Lehmann's bounds on two ¹Σ⁺ levels of NB¹⁰⁺ at R = 1.25 bohr

Two electrons move in the continuum around fixed nuclei: N and B are a distance R apart, where R = 1.25. In atomic units Ĥ = h₁ + h₂ + 1/r₁₂, with h = −∇²/2 − 7/r_N − 5/r_B. Energies omit the nuclear repulsion, 35/1.25 = 28. The point group is C∞v, of whose rotations about the z axis only multiples of 45° are used to sort the states. In the sector ¹Σ⁺ (totally symmetric), the levels are E₀ ≤ E₁ ≤ …, with each multiplet counted once. Enclose the lowest few together.

Energy bounds are rounded outwards (lower ones and ρ down, upper ones up), and certified gaps are rounded up. The height above E₀ and its percentage come from the printed bounds.

The states of h below −3.23 are counted by the eigenvalues above 1 of its Birman–Schwinger kernel. Expanding that in 1300 Sturmians, with a bound on the rest, shows that eigenvalue number 32 is at most 0.983, so there are only 31: 11×σ + 6×π + 3×δ + φ. Gaussian orbitals |i⟩ approximate those, and 2×π + 4×σ more allow for correlation. Bounds on their residuals prove h ≥ Σ eᵢ|i⟩⟨i| − 3.23(1 − P), where P projects on all 39. These are the main ones used below, with their radius about the centre of charge, their mean inverse distance from each kind of centre (which shows where they sit) and their e:

orbital | √⟨r²⟩ | ⟨1/r_N⟩ | ⟨1/r_B⟩ | e
1σ | 0.571 | 7.00 | 0.80 | −28.527
2σ | 0.776 | 0.83 | 4.94 | −18.209
3σ | 0.652 | 1.79 | 1.49 | −11.107
4σ | 1.1 | 1.83 | 0.62 | −9.120
5σ | 1.4 | 0.67 | 1.36 | −7.093
6σ | 1.1 | 1.18 | 1.26 | −5.800

Without repulsion a configuration has its bare energy, the sum of its e. A state with an electron outside P is only known to lie above −28.527 − 3.23 = −31.757, a ceiling on every bound from these orbitals. Bazley's projection restores part of the repulsion: by Cauchy–Schwarz, 1/r₁₂ is at least the operator that is (Q r₁₂ Q)⁻¹ on a set Q of configurations and 0 elsewhere, so that replacement lowers every level.

Alone in Q, a configuration is lifted by 1/⟨r₁₂⟩, which is less than its true ⟨1/r₁₂⟩, while the others stay at their bare energies. The lowest few are:

sector | configuration | bare | ⟨r₁₂⟩ | bare + 1/⟨r₁₂⟩ | ⟨1/r₁₂⟩
¹Σ⁺ | (1σ)² | −28.527 − 28.527 = −57.054 | 0.3128 | −53.86 | 4.37
¹Σ⁺ | 1σ 2σ | −28.527 − 18.209 = −46.736 | 1.256 | −45.94 | 0.840
¹Σ⁺ | 1σ 3σ | −28.527 − 11.107 = −39.634 | 0.7797 | −38.35 | 1.78
¹Σ⁺ | 1σ 4σ | −28.527 − 9.120 = −37.647 | 0.7857 | −36.37 | 1.78
¹Σ⁺ | (2σ)² | −18.209 − 18.209 = −36.418 | 0.4465 | −34.18 | 3.08
¹Σ⁺ | 1σ 5σ | −28.527 − 7.093 = −35.620 | 1.707 | −35.03 | 0.671
¹Σ⁺ | 1σ 6σ | −28.527 − 5.800 = −34.327 | 1.205 | −33.50 | 1.18

That projection supplies a ρ ≤ Eₙ. Take the lowest n Ritz functions ψ of K correlated Gaussians, with upper bounds λ and residuals r = (Ĥ − λ)ψ. If their matrix of (Ĥ − x)(Ĥ − ρ) has k negative eigenvalues, then at least k levels lie between x and ρ, so Eₙ₋ₖ > x. That is Lehmann's bound. Even with half its kinetic energy, h is certified to stay above −60. So with T the electrons' kinetic energy and any s > 0, Ĥ + c ≥ (T + s)/2 for c = 120 + s/2. Dividing the product by Ĥ + c gives a weighted bound, in which (ρ + c)μ takes the place of ‖r‖² when x is near λ, for a certified μ ≥ 2⟨r|(T + s)⁻¹|r⟩. For comparison, "one by one" estimates the gap from applying that to single functions from the top down, each taking as its ρ the better of the result for the level above and Bazley's bound on it.

¹Σ⁺ has 15·16/2 (σ⊗σ) + 8·9/2 (π⊗π) + 3·4/2 (δ⊗δ) + 1·2/2 (φ⊗φ) = 163 configurations. With Q made from the lowest orbitals:

orbitals | size of Q | E₀ ≥ | E₁ ≥ | E₂ ≥
1 | 1 | −53.858 | −46.736 | −39.634
2 | 3 | −53.856 | −45.939 | −39.634
3 | 6 | −53.805 | −45.923 | −38.298
5 | 7 | −53.800 | −45.923 | −38.292
8 | 13 | −53.741 | −45.921 | −38.287
12 | 25 | −53.726 | −45.916 | −38.229
18 | 47 | −53.700 | −45.914 | −38.202
31 | 94 | −53.685 | −45.912 | −38.178
36 | 121 | −53.530 | −45.908 | −38.167
39 | 163 | −53.273 | −45.904 | −38.044

Take n = 2, ρ = −38.05, s = 50 and c = 145. In brackets is each Ritz value's gap to its weighted lower bound, with both rounded outwards:

K | λ₀ | λ₁ | seconds
8 | −52.411 (5.287) | −45.420 (9.919) | 0.3
16 | −52.757 (0.858) | −45.790 (1.862) | 0.8
32 | −52.804 (0.074) | −45.849 (0.242) | 1.6
64 | −52.8083 (0.0056) | −45.857 (0.020) | 3.8
128 | −52.80866 (0.00032) | −45.8584 (0.0011) | 11
256 | −52.808675 (0.000046) | −45.85843 (0.00014) | 37

At K = 256, the certified gaps compare with the estimates from the matrix's diagonal alone:

level | ‖r‖²/(ρ − λ) | unweighted gap | μ(ρ + c)/(ρ − λ) | weighted gap | one by one
E₀ | 12.6/14.758675 ≈ 0.85 | 0.86 | 6.31×10⁻⁶·106.95/14.758675 ≈ 4.6×10⁻⁵ | 0.000046 | 9.0×10⁻⁵
E₁ | 10.1/7.80843 ≈ 1.3 | 1.4 | 9.88×10⁻⁶·106.95/7.80843 ≈ 0.00014 | 0.00014 | 0.00014

level | leading configurations (uncertified) | best enclosure | height above E₀
E₀ | (1σ)² over 99% | [−52.808721, −52.808675] | —
E₁ | 1σ 2σ over 99% | [−45.85857, −45.85843] | [6.950105, 6.950291] (±0.0013%)